He⁺ in a spherical cavity with a harmonic potential: local-energy bounds

In atomic units, H = −½∇² − 2/r + 0.0002r² acts in the 3D continuum region r < 8, with ψ = 0 at r = 8. Bound E, the second level with ℓ = 2, from both sides. Levels are counted within that sector.

Bounds, including intermediate ones, are rounded outwards (lower ones down, upper ones up). Gaps and shortfalls come from the printed numbers.

The term 0.0002r² is at least 0. Removing the wall at r = 8 lowers every level, to the Coulomb level n = 2 + 2 = 4, so E ≥ −2²/(2·4²) = −0.1250. A share 0.59 of the kinetic energy holds −2/r above its level n = 3, −(2/9)/0.59. The other 0.41 sees the empty cavity, whose second level exceeds 0.6462, so E ≥ 0.41·0.6462 − (2/9)/0.59 ≥ −0.1118. The tangent 2/r ≤ (21/8)/r² + 8/21 turns the empty cavity's Bessel order 5/2 into 1. That function's second positive zero exceeds 7.015, so E ≥ 7.015²/128 − 8/21 ≥ 0.003502.

Put r = 8x and write the radial function as r² f(x). On 0 < x < 1,
  Hf = [−625x f″ − 3750f′ − (20000 − 1024x³)f]/(80000x).
The boundary condition is f(1) = 0. Any such f with one simple node and a bounded local energy e = Hf/f is the second eigenfunction of H − e, with eigenvalue 0, so E lies between the extremes of e. The node is put at x = 8/15. For e to stay finite, f needs f′(0) = −(16/3)f(0) (the cusp), f″(1) = −6f′(1) and f″(8/15) = −(45/4)f′(8/15).

The simplest choice is f = 2081280 − 11100160x + 23172768x² − 24159923x³ + 12734385x⁴ − 2728350x⁵ = (1 − x)(8 − 15x)(260160 − 639560x + 570061x² − 181890x³). Then e = (601296250 − 1429289375x + 976050960x² − 163727360x³ + 145935616x⁴ − 46563840x⁵)/(5203200000 − 12791200000x + 11401220000x² − 3637800000x³), which is least near x = 0.68 and greatest at x = 1, so 0.084 ≤ E ≤ 0.478.

Degree 6 allows:
  f = (1 − x)(8 − 15x)(28224 − 69384x + 65349x² − 27826x³ + 4470x⁴) = 225792 − 1204224x + 2541984x² − 2766395x³ + 1655993x⁴ − 520200x⁵ + 67050x⁶,
  f′ = −1204224 + 5083968x − 8299185x² + 6623972x³ − 2601000x⁴ + 402300x⁵,
  f″ = 5083968 − 16598370x + 19871916x² − 10404000x³ + 2011500x⁴,
  80000x·Hf = 1842120000x − 9343755000x² + 18299268508x³ − 18096735376x⁴ + 10241179116x⁵ − 4173788480x⁶ + 1695736832x⁷ − 532684800x⁸ + 68659200x⁹,
  e = (57566250 − 126489375x + 100258469x² − 40112304x³ + 16729344x⁴ − 7123456x⁵ + 1144320x⁶)/(564480000 − 1387680000x + 1306980000x² − 556520000x³ + 89400000x⁴).
Expand both polynomials in x^j(1 − x)^(6 − j):
j | numerator | denominator | ratio
0 | 57566250 | 564480000 | 0.1020
1 | 218908125 | 1999200000 | 0.1095
2 | 331305344 | 2835780000 | 0.1168
3 | 247352822 | 2084200000 | 0.1187
4 | 96543246 | 852120000 | 0.1133
5 | 19982821 | 185640000 | 0.1076
6 | 1973248 | 16660000 | 0.1184
The denominators are positive, so f has no other zero and e is a weighted mean of the ratios. Rows 0 and 3, rounded outwards, prove 0.1019 ≤ E ≤ 0.1187.

The next level in the sector is Δ ≈ 0.476 higher. Polynomials that share a numerical solution's node, near x = 0.5324, are fitted to flatten e about its energy. Checked exactly, they give:
degree | lower | upper | gap/Δ | seconds
7 | 0.1104 | 0.1146 | 0.0088 | 0.01
9 | 0.112312 | 0.112363 | 1.1e-4 | 0.02
11 | 0.11233847 | 0.11233886 | 8.2e-7 | 0.02

At E ≈ 0.11234 the eigenfunction's series begins 1 − 5.33x + 11.2x² − 11.7x³ + 5.98x⁴ − 0.638x⁵, and f/225792 begins 1 − 5.33x + 11.3x² − 12.3x³ + 7.33x⁴ − 2.30x⁵. The printed f of degree 6 has ⟨r⟩ ≈ 4.504, against 4.507 for the eigenfunction (both uncertified). Its bounds are 0.035 Δ apart, while its mean energy is only 1.1e-6 Δ below E (from unrounded values). With the node held at 8/15, the fit of degree 11 gives only 0.1099 ≤ E ≤ 0.1144, a gap of 0.0095 Δ. The comparison bounds fall short of the best upper bound by 0.50 Δ (free atom), 0.47 Δ (shared kinetic energy) and 0.23 Δ (inverse-square tangent).

Local-energy bounds on the lowest level at four values of ℓ:
ℓ | lower | upper
0 | −1.99986 | −1.99985
1 | −0.49810 | −0.49809
2 | −0.19290 | −0.19289
3 | −0.01154 | −0.01153
So E lies above the lowest levels of ℓ = 0, 1, 2 and 3.